Bosons with density-assisted hopping on the sodalite net at filling 1

Each site of the infinite sodalite net (the corners and edges of space-filling truncated octahedra) holds any number of bosons, n = b†b. A site has 4 neighbours.
H = −Σ_⟨ij⟩ K_ij + Σ u_i, with K_ij = b_i†b_j + 0.1b_i†(n_i + n_j)b_j + h.c. and u = 2n(n − 1).
Bound e, the lowest energy per site at mean density ⟨n⟩ = 1.

Bounds and percentage ranges are rounded outwards (lower ends down, upper ends up). Gaps and other percentages come from the printed numbers.

Anderson's bound writes H as a sum of overlapping cluster Hamiltonians h, each at least its lowest level. A chemical potential handles the density: replacing u by v = u + 2n shifts e by 2. Each h conserves N = Σ n, so small N can be diagonalized (levels at or near the minimum are rounded down, to certified floors). For the tail of large N, h is bounded by a sum of one-site floors, since K_ij ≤ κ_i + κ_j with κ = 0.9n + 0.2n².
A bond has h = −K₁₂ + ¼(v₁ + v₂). On |1, 1⟩, |2, 0⟩ (symmetrized) it is [1, −2.2; −2.2, 2]. For N = 0…4 the lowest levels are 0, −0.5, −0.7562, −0.727, −0.406. For whole n the floor is 0.3n² − 0.9n ≥ 0.6n − 1.8 on each end, so h ≥ 0.6N − 3.6, which is at least −0.6 from N = 5 on. So e ≥ −2 + 2 × (−0.7562) ≥ −3.513.

For the star of bonds around a site, let h be 0.55u + 1.06n at the centre, plus the mean of 0.45u + 1.38n − 2K over its 4 neighbours. For N = 0…7 the lowest levels are 0, −0.359, −0.599, −0.75, −0.8239, −0.8231, −0.748, −0.6, and none is below −0.378 from there to N = 12. For whole n the floor is 0.7n² − 1.84n ≥ 0.3n − 1.48 on the centre and 0.125n² − 0.33n ≥ 0.3n − 0.765 on each of 4 tips, so h ≥ 0.3N − 4.54, which is at least −0.64 from N = 13 on. The stars add up to H with u replaced by u + 2.44n, so e ≥ −2.44 − 0.8239 ≥ −3.264.

Trial states bound e from above. The best Gutzwiller product of one-site states that was found has probabilities P(0), P(1), … ≈ 0.286, 0.472, 0.202, 0.036, 0.004, <0.001, … with |⟨b⟩| = 0.98. From its unrounded amplitudes, on-site energy 1.3363 and hopping −4.4499 give e ≤ −3.113. Products of clusters of 2 sites, holding 1/4 of the bonds, give −3.118. Those of 4 sites, holding 1/2 of the bonds, give −3.125.

In the table, a cluster's bonds first have equal weights within a class, each with its share of its ends. Then each u, n and bond gets its own weight. The chemical potential is optimized for every entry. Sectors up to the listed N are certified one by one, on symmetric states, which hold the lowest level by Perron–Frobenius. A double star is a bond and every bond that touches it. Gaps from the reweighted bounds to −3.125 are relative to T = 4.43, the size of the hopping energy in the cluster product.
clusters | sites | N ≤ | states in the largest sector | e ≥ (equal) | e ≥ (reweighted) | gap | seconds
bonds | 2 | 24 | 13 | −3.513 | −3.513 | 8.8% | 0.09
4-rings | 4 | 10 | 47 | −3.309 | −3.309 | 4.2% | 0.09
stars | 5 | 13 | 194 | −3.265 | −3.264 | 3.1% | 0.4
double stars | 8 | 24 | 71785 | −3.224 | −3.215 | 2.0% | 37

Once averaged over the lattice's symmetries, a state has the same ⟨n⟩, ⟨u⟩ and ⟨K⟩ throughout each class, and reweighting exploits that. The optimum of the equally weighted double stars has these uncertified averages:
part | averages | its best share of the class's u or K
α: 2 sites of degree 4 | ⟨n⟩ = 1.00, ⟨u⟩ = 1.202 | 0.68
β: 6 sites of degree 1 | ⟨n⟩ = 1.00, ⟨u⟩ = 1.137 | 0.32
1 bond α–α | ⟨K⟩ = 2.16 | 0.30
6 bonds α–β | ⟨K⟩ = 2.21 | 0.70
After reweighting, ⟨u⟩ = 1.192 on sites and ⟨K⟩ = 2.20 on bonds. Leaving the weights of n, of u or of the bonds unoptimized gives −3.215, −3.221 or −3.223. With all weights free, also making equivalent sites agree on every P(n) up to n = 4 adds nothing visible. At the reweighted optimum (−3.215) the 8-site cluster has N = 8, and P(n) ≈ 0.265, 0.502, 0.204, 0.028, 0.001, <0.001, … on a site of degree 4, against 0.282, 0.478, 0.202, 0.035, 0.003, <0.001, … in the cluster product. Thus −3.215 ≤ e ≤ −3.125, and the Gutzwiller bound is too high by 0.27% to 2.4% of T.

With the hopping scaled by s, using reweighted stars:
s | e ≥ | Gutzwiller e ≤ | its largest |⟨b⟩|
1/4 | −0.283 | −0.146 | 0.74
1/2 | −1.148 | −0.992 | 0.92
3/4 | −2.179 | −2.020 | 0.96
5/4 | −4.373 | −4.239 | 0.99
As e is concave in s, the true hopping energy at s = 1 is at least (−4.373 + 3.125)/0.25 = −4.992 and at most (−3.125 + 1.148)/0.5 = −3.954.